Magnetization steps of spins 1/2 on a ring of 18 with second-neighbour bonds

All 18 sites have spin s = 1/2. H = Σ J Sᵢ·Sⱼ over 36 bonds:
J = 2 on the path 1–2–…–18, 1–18
J = 1 on 1–3, 1–17, 2–4, 2–18, 3–5, 4–6, 5–7, 6–8, 7–9, 8–10, 9–11, 10–12, 11–13, 12–14, 13–15, 14–16, 15–17, 16–18
Bound the lowest energy E(S) of each total spin. With M the total Sᶻ, which M are provably the ground state's in H − hM?

Bounds on E(S) are rounded outwards (lower ones down, upper ones up). Gaps, steps and percentages come from the printed numbers.

The polarized state has E(9) = 18×0.5 + 18×0.25 = 13.5. A magnon Σ uᵢS⁻ᵢ lowers this by ε if εuᵢ = Σⱼ J sⱼ(uᵢ − uⱼ). Here Σⱼ J sⱼ is 3 on every site, which leads to ε(ε − 5/2)²(ε − 4)(ε − 9/2)²(ε³ − 9ε² + (87/4)ε − 53/8)²(ε³ − 9ε² + (99/4)ε − 153/8)² = 0. The largest ε is 4.5 (2-fold). Magnons are bosons whose hard cores and SᶻSᶻ repulsion (J > 0) only raise the energy, so E(9 − k) ≥ 13.5 − 4.5k, and ε is the saturation field. A mode with this ε has u = 1 on {1,4,7,10,13,16} and −1 on {2,5,8,11,14,17}, and 0 elsewhere.

For S = 4, split H − 4.5M into solvable pieces and their symmetry images, whose minima add up to a lower bound. S(A) sums the spins on the sites A. M′ is a piece's own M:
  0.5 S(1,2,3)² − 1.5M′ is least at spin 1/2: 0.5×0.75 − 1.5×(1/2) = −0.375 [18 images]
Bonds in several pieces get their full J: 2×1 = 2 on 1–2 (and bonds equivalent by symmetry). The pieces' fields total 3×1.5 = 4.5 on every site. Subtract the squares' s(s+1) terms, 20.25. The sum is −18×0.375 − 20.25 = −27, so at M = S, E(S) ≥ −27 + 4.5S.

A moment bound minimizes ⟨H⟩ requiring only ⟨O†O⟩ ≥ 0 for spin polynomials O of a given degree (at degree 3, scalars and vectors on connected sites), and that S² acts as S(S+1) in the moments used. From degree 2 it also uses two facts about a sector's lowest state: ⟨[H, Sᵢ·Sⱼ×Sₖ]⟩ = 0, and ⟨[O, [H, O]]⟩ ≥ 0 for O = Σ c Sᵢ·Sⱼ. At S = 4 the sizes are 9 (<0.1 s), 317 (0.8 s) and 1064 (2 s) moments. Certified bounds on E(S), with the pieces retuned for each S:
S | multiplets | magnons ≥ | pieces ≥ | degree 1 ≥ | degree 2 ≥ | degree 3 ≥ | trial ≤
8 | 17 | 9.000 | 9.000 | −2.251 | 8.624 | 8.976 | 9.000
7 | 135 | 4.500 | 4.500 | −6.251 | 3.946 | 4.499 | 4.606
6 | 663 | 0.000 | 0.000 | −9.751 | −0.427 | 0.227 | 0.447
5 | 2244 | −4.500 | −4.500 | −12.751 | −4.377 | −3.743 | −3.452
4 | 5508 | −9.000 | −9.000 | −15.251 | −7.830 | −7.374 | −7.196
3 | 9996 | −13.500 | −13.500 | −17.251 | −10.575 | −10.238 | −10.078
2 | 13,260 | −18.000 | −13.500 | −18.751 | −12.317 | −12.018 | −11.897
1 | 11,934 | −22.500 | −13.500 | −19.751 | −13.177 | −13.031 | −12.947
0 | 4862 | −27.000 | −13.500 | −20.251 | −13.501 | −13.501 | −13.499

Relative to the spectrum's width, about 13.5 + 13.499 = 26.999, the worst gaps to the trial energies are 50% for magnons (at S = 0), 13% for pieces (at S = 3), 42% for degree 1 (at S = 8), 3.4% for degree 2 (at S = 5) and 1.1% for degree 3 (at S = 5).

M = S is lowest wherever its trial energy − hS is below the lower bound − hS′ of every other spin S′. That proves these steps below saturation:
  M = 0 between h = 0 and −13.031 + 13.499 = 0.468
  M = 1 between h = −12.947 + 13.5 = 0.553 and −12.018 + 12.947 = 0.929
  M = 2 between h = −11.897 + 13.031 = 1.134 and −10.238 + 11.897 = 1.659
  M = 3 between h = −10.078 + 12.018 = 1.94 and −7.374 + 10.078 = 2.704
  M = 4 between h = −7.196 + 10.238 = 3.042 and −3.743 + 7.196 = 3.453
  M = 7 between h = 4.606 − 0.227 = 4.379 and 9 − 4.606 = 4.394
The widest of these, at 1/3 of the full M, spans 17% of the saturation field. The table leaves M = 5, 6 and 8 undecided.